Ground-state bootstrap of a circuit of four Josephson junctions on three islands

Superconducting islands 1, 2 and 3 and the ground, 0, are joined by the junctions 1–2 (area 0.75), 1–3, 2–3 (flux phase π/2) and 3–0. A junction of the default area, 1, has capacitance C and Josephson energy 1, in units of e²/2C. A further capacitance C joins each of 1–0, 2–0 and 3–0. H = 4nᵀc⁻¹n + V, where c is the capacitance matrix in units of C, nⱼ = −i ∂/∂φⱼ counts Cooper pairs, with no cut-off, and
  V = −cos φ₃ − cos(φ₁ − φ₃) − 0.75 cos(φ₁ − φ₂) + sin(φ₂ − φ₃).
Bound the ground energy E₀ on both sides.

Bounds, including derived ones, are rounded outwards (lower ones down, upper ones up). Gaps and growth factors come from the printed numbers.

Here c = [2.75, −0.75, −1; −0.75, 2.75, −1; −1, −1, 4], so the charging energy is (40n₁² + 32n₁n₂ + 28n₁n₃ + 40n₂² + 28n₂n₃ + 28n₃²)/21. For an angle θ, write i[H, θ] = 2κm with [θ, m] = i, and V′ = i[m, V]. The stationarity of m sin tθ is the recursion 2κt⟨m cos tθ m⟩ = ⟨V′ sin tθ⟩ − ½κt³⟨cos tθ⟩. For instance, at t = 1:
  θ = φ₁ − φ₃: κ = 40/21, m = 0.65n₁ + 0.05n₂ − 0.35n₃, V′ = −0.35 sin φ₃ + sin(φ₁ − φ₃) + 0.45 sin(φ₁ − φ₂) + 0.4 cos(φ₂ − φ₃)
    ⟨m cos θ m⟩ = (420 + 147⟨cos φ₁⟩ − 800⟨cos(φ₁ − φ₃)⟩ + 168⟨sin(φ₁ − φ₂)⟩ + 189⟨cos(φ₂ − φ₃)⟩ − 147⟨cos(φ₁ − 2φ₃)⟩ − 420⟨cos(2φ₁ − 2φ₃)⟩ − 189⟨cos(2φ₁ − φ₂ − φ₃)⟩ + 168⟨sin(φ₁ + φ₂ − 2φ₃)⟩)/3200
  θ = φ₁ − φ₂: κ = 16/7, m = 0.5n₁ − 0.5n₂, V′ = 0.5 sin(φ₁ − φ₃) + 0.75 sin(φ₁ − φ₂) − 0.5 cos(φ₂ − φ₃)
    ⟨m cos θ m⟩ = (21 − 14⟨sin(φ₁ − φ₃)⟩ − 64⟨cos(φ₁ − φ₂)⟩ + 14⟨cos(φ₂ − φ₃)⟩ − 14⟨cos(2φ₁ − φ₂ − φ₃)⟩ − 21⟨cos(2φ₁ − 2φ₂)⟩ − 14⟨sin(φ₁ − 2φ₂ + φ₃)⟩)/256

For a real periodic F, H is the local energy ε = (H exp F)/exp F plus a positive form in the operators ∂ⱼ − ∂ⱼF. Take
  F = 0.4 cos φ₃ + 0.3 cos(φ₁ − φ₃) + 0.2 cos(φ₁ − φ₂) − 0.3 sin(φ₂ − φ₃)
  ∂₁F = −0.3 sin(φ₁ − φ₃) − 0.2 sin(φ₁ − φ₂)
  ∂₂F = 0.2 sin(φ₁ − φ₂) − 0.3 cos(φ₂ − φ₃)
  ∂₃F = −0.4 sin φ₃ + 0.3 sin(φ₁ − φ₃) + 0.3 cos(φ₂ − φ₃)
  ε = (−680 − 168 cos φ₁ + 168 sin φ₂ − 980 cos φ₃ − 900 cos(φ₁ − φ₃) + 144 sin(φ₁ − φ₃) − 615 cos(φ₁ − φ₂) − 144 sin(φ₁ − φ₂) − 144 cos(φ₂ − φ₃) + 900 sin(φ₂ − φ₃) + 224 cos 2φ₃ + 168 cos(φ₁ − 2φ₃) − 168 sin(φ₂ − 2φ₃) + 180 cos(2φ₁ − 2φ₃) + 144 cos(2φ₁ − φ₂ − φ₃) + 96 cos(2φ₁ − 2φ₂) − 144 sin(φ₁ + φ₂ − 2φ₃) + 144 sin(φ₁ − 2φ₂ + φ₃) − 180 cos(2φ₂ − 2φ₃))/2100
A sum of squares proves ε ≥ −1.59, so E₀ ≥ −1.59.

At level L, an operator O combines products of up to L of V's exponentials, and of up to L − 1 with one nⱼ. Every state has ⟨O†O⟩ ≥ 0, and the ground state is stationary and has ⟨O†[H, O]⟩ ≥ 0 too. The least and greatest ⟨H⟩ that they allow bound E₀, by exactly checked semidefinite duals. The gap is from the lower bound to the best trial energy, relative to the energy gained from V, −E₀ ≈ 0.938.

L | operators | lower, from ⟨O†O⟩ alone | lower | upper | gap | seconds
1 | 12 | −1.293 | −1.136 | none | 0.21 | 0.1
2 | 62 | −0.970 | −0.9436 | 0.147 | 0.0057 | 40

Trial states give E₀ ≤ −0.524 (a product state) and E₀ ≤ −0.9383 (all |nⱼ| ≤ 9). With constraints left out at level 2:

restriction | lower | distance from the best trial energy grows by
only multiples of one term's angle | −0.951 | ×2.4
⟨O†[H, O]⟩ ≥ 0 only at level 1, stationarity kept | −0.967 | ×5.4
no new operator uses φ₃ | −1.004 | ×12

The constraints bound other means too. The last two columns are uncertified.

mean of | certified at level 2, with ⟨H⟩ ≤ the trial energy | an optimum of ⟨O†O⟩ ≥ 0 at level 1 | product state
cos(φ₁ − φ₂) | [0.307, 0.349] | 0.39 | 0.083
cos(φ₁ − φ₃) | [0.429, 0.492] | 0.52 | 0.23
sin(φ₂ − φ₃) | [−0.492, −0.429] | −0.52 | −0.23
cos φ₃ | [0.535, 0.599] | 0.62 | 0.67

With a flux phase of 0 on junction 2–3 instead, level 2 and a trial state put E₀ in [−1.0996, −1.0926], lower by at least 0.149. With a flux phase of π on junction 2–3 instead, level 2 and a trial state put E₀ in [−0.7439, −0.7413], higher by at least 0.194. Second-order perturbation theory gives −1.0230, which is provably too low. The harmonic approximation min V + ½Σω, with min V ≈ −3.3889 and ω ≈ 1.284, 2.189, 2.405, gives −0.4499, which is provably too high.